A band-filling lower bound for the attractive Hubbard model on the trellis lattice at n = 5/4

Spin-½ electrons move on an infinite two-dimensional lattice with sites A and B in each cell. Each cell's bonds, with the far end's cell offset in brackets, are of three types:
  α (legs): A–A(1,0), B–B(1,0), with t = 1
  β (rungs): A–B, with t = 0.5
  γ (between ladders): B–A(0,1), B–A(1,1), with t = 0.25
Each site has five bonds.

  H = −Σ_bonds t T_ij + Σ_sites U d_i,

with T_ij = Σ_σ (c†_iσ c_jσ + h.c.), n_i = n_i↑ + n_i↓ and d_i = n_i↑ n_i↓. Here U = −2. There are n = 5/4 electrons per site, or 5/2 per cell, and e is the ground-state energy per site. How well does Pauli's principle for the Hubbard operators bound e?

Bounds are rounded outwards (lower ones down, upper ones up). Gaps and percentages come from the printed numbers.

All sites are equivalent, so a ground state averaged over lattice symmetries and spin rotations has ⟨n_iσ⟩ = 5/8. Split c_σ into ξ_σ = c_σ(1 − n_−σ) and η_σ = c_σ n_−σ. Their mean anticommutators are 3/8 and 5/8, with no cross term. On a site Σ_σ η†η = 2d and ξ†η = 0, so for any μ and λ, H − μN is a quadratic form in (ξ, η). Each level ε of the hopping matrix gives it the block [[ε − μ, ε − λ], [ε − λ, ε − μ − 1]]. Since 0 ≤ A†A ≤ {A, A†} for any sum A of these operators, the matching block of occupations lies between 0 and diag(3/8, 5/8). Its least energy f is the sum of the negative eigenvalues of that diagonal matrix times the form's block. They solve E² − τE + D = 0, with τ the product's trace and D its determinant. With both spins,
  e ≥ 1.25μ + 2 avg f(ε),
where avg is the mean over the levels.

At wave vector k the levels solve ε² + (4 cos k₁)ε + 1.625 − 0.125 cos k₁ − 0.25 cos k₂ + 2 cos 2k₁ − 0.25 cos(k₁ + k₂) = 0. Let w sum the products of t over the walks of j steps from A to each site. By j:
    1: 1 on A(−1,0), A(1,0); 0.5 on B; 0.25 on B(−1,−1), B(0,−1). Σw² = 2.375.
    2: 2.375 on A; 1 on A(−2,0), B(−1,0), B(1,0), A(2,0); 0.5 on B(−2,−1), B(−1,−1), B(0,−1), B(1,−1); 0.125 on A(−1,−1), A(0,−1), A(0,1), A(1,1); 0.0625 on A(−1,0), A(1,0). Σw² = 1371/128.
The moment M_j = avg ε^j is (−1)^j w at the start, and M_2j = Σw². These and longer walks give M_1 = 0, M_2 = 2.375, M_3 = −0.375, M_4 = 1371/128, M_5 = −4.53125, M_6 ≈ 60.339, M_7 ≈ −43.692 and M_8 ≈ 379.50. Numbers marked ≈ are rounded from exact fractions, which the later steps use.

A site's |t| add up to 3, so x = ε/3 lies in [−1, 1], and any polynomial p(x) ≤ f there gives a bound. It suffices that p ≤ 0, p ≤ τ and p² − τp + D ≥ 0, which exact root isolation confirms. The mean of x^j is M_j/3^j, shown rounded where it is long.
  μ = −0.1, λ = 0.3: τ = ε − 0.525, D = −0.046875ε − 27/640, p = −1.38x² + 1.904x − 0.744, and −0.125 + 2(−0.744 − 1.38 × 19/72) gives e ≥ −2.3414.
  μ = 0.4, λ = 0.8: τ = ε − 1.025, D = −0.046875ε − 0.01875, p = −0.248x⁴ − 0.941x³ − 1.036x² + 2.608x − 1.075, and 0.5 + 2(−1.075 − 1.036 × 19/72 − 0.941 × (−1/72) − 0.248 × 0.13223) gives e ≥ −2.2363.
  μ = 0.3, λ = 0.7: τ = ε − 0.925, D = −0.046875ε − 3/128, p = 0.349x⁶ + 0.902x⁵ − 0.098x⁴ − 1.612x³ − 1.303x² + 2.643x − 0.958, and 0.375 + 2(−0.958 − 1.303 × 19/72 − 1.612 × (−1/72) − 0.098 × 0.13223 + 0.902 × (−0.018647) + 0.349 × 0.082769) gives e ≥ −2.1858.
For the last, with each entry rounded from its exact value:
ε | τ | D | roots | f | p
−3 | −3.925 | 0.117 | −3.895, −0.030 | −3.925 | −3.943
−2.25 | −3.175 | 0.082 | −3.149, −0.026 | −3.175 | −3.176
−1.5 | −2.425 | 0.047 | −2.406, −0.019 | −2.425 | −2.433
−0.75 | −1.675 | 0.012 | −1.668, −0.007 | −1.675 | −1.676
0 | −0.925 | −0.023 | −0.950, 0.025 | −0.950 | −0.958
0.75 | −0.175 | −0.059 | −0.345, 0.170 | −0.345 | −0.403
1.5 | 0.575 | −0.094 | −0.133, 0.708 | −0.133 | −0.136
2.25 | 1.325 | −0.129 | −0.091, 1.416 | −0.091 | −0.144
3 | 2.075 | −0.164 | −0.076, 2.151 | −0.076 | −0.077

Upper bounds come from trial states. Uncorrelated sites, filled at random so as to minimize just the on-site terms, have energy −1.25. A BCS state (on-site pair amplitudes up to 0.19) gives e ≤ −2.0277. Separate strips holding 4/5 of the bonds, in matrix-product states of bond dimension 50, give e ≤ −1.9026. A gap is the distance from a lower bound to −2.0277, relative to the energy −1.25 + 2.0277 = 0.7777 gained over the uncorrelated sites.

Higher degrees use longer walks:
highest degree allowed | μ | λ | lower bound | gap | seconds
2 | −0.1 | 0.3 | −2.3414 | 40% | 0.2
4 | 0.4 | 0.8 | −2.2363 | 27% | 0.2
6 | 0.3 | 0.7 | −2.1858 | 20% | 0.2
8 | 0.16 | 0.6 | −2.1478 | 15% | 0.3
12 | 0.14 | 0.59 | −2.1416 | 15% | 0.4
16 | 0.16 | 0.61 | −2.1389 | 14% | 0.4
24 | 0.15 | 0.6 | −2.1375 | 14% | 0.6

Bounding the two parts of H separately gives −1.2391 for the free band (at degree 24) and −1.25 for the on-site term, or −2.4891 together, a gap of 59%. The table's last row closes 76% of that. With λ = μ, so that no multiple of ξ†η = 0 is added to H − μ Σ c†c, degree 24 gives −2.2742 in place of −2.1375.

Anderson's bound instead spreads one cell of H − μN over equivalent terms of an operator h on the sites B00 A01 B10 A11 B11 A21, numbered from 1, and takes its lowest level over all particle numbers. Sites are named by position, so B10 is site B of cell (1,0). The best weights, at μ = −0.71, round to
  h = −0.01 T_13 − 1.99(T_24 + T_46)/2 − 0.5 T_45 − 0.03(T_12 + T_36)/2 − 0.47(T_14 + T_34)/2 − 0.53(d_2 + d_6)/2 − 3.48 d_4 + 0.01 d_5 − 0.01(n_1 + n_3)/2 + 0.22(n_2 + n_6)/2 + 1.21 n_4.
With 0, 1, 2, … electrons the lowest levels are about 0.00, −0.98, −2.874, −2.884, −2.894, −2.899, −2.908, −2.907, −2.907, −2.899, −2.892, −1.82, −1.16. The proved minimum gives e ≥ [−2.9083 − 0.71 × 2.5]/2 ≥ −2.3417. A separate certificate, not shown, has less rounded coefficients, and its own minimum over all particle numbers gives −2.3400.
Below, U varies, and new upper bounds are from mean-field states.
U | separate parts | degree 24 | cluster | upper bound
−0.5 | −1.5516 | −1.4431 | −1.6919 | −1.4284
−1 | −1.8641 | −1.6634 | −1.9003 | −1.6237
−2 | −2.4891 | −2.1375 | −2.3400 | −2.0277
−4 | −3.7391 | −3.1734 | −3.2970 | −2.9908
−8 | −6.2391 | −5.4313 | −5.4574 | −5.2300
The cluster never beats the degree-24 bound here.

Result: −2.1375 ≤ e ≤ −2.0277, a gap of 14%. The lower bound comes from band filling at degree 24, by a separate certificate that is not shown.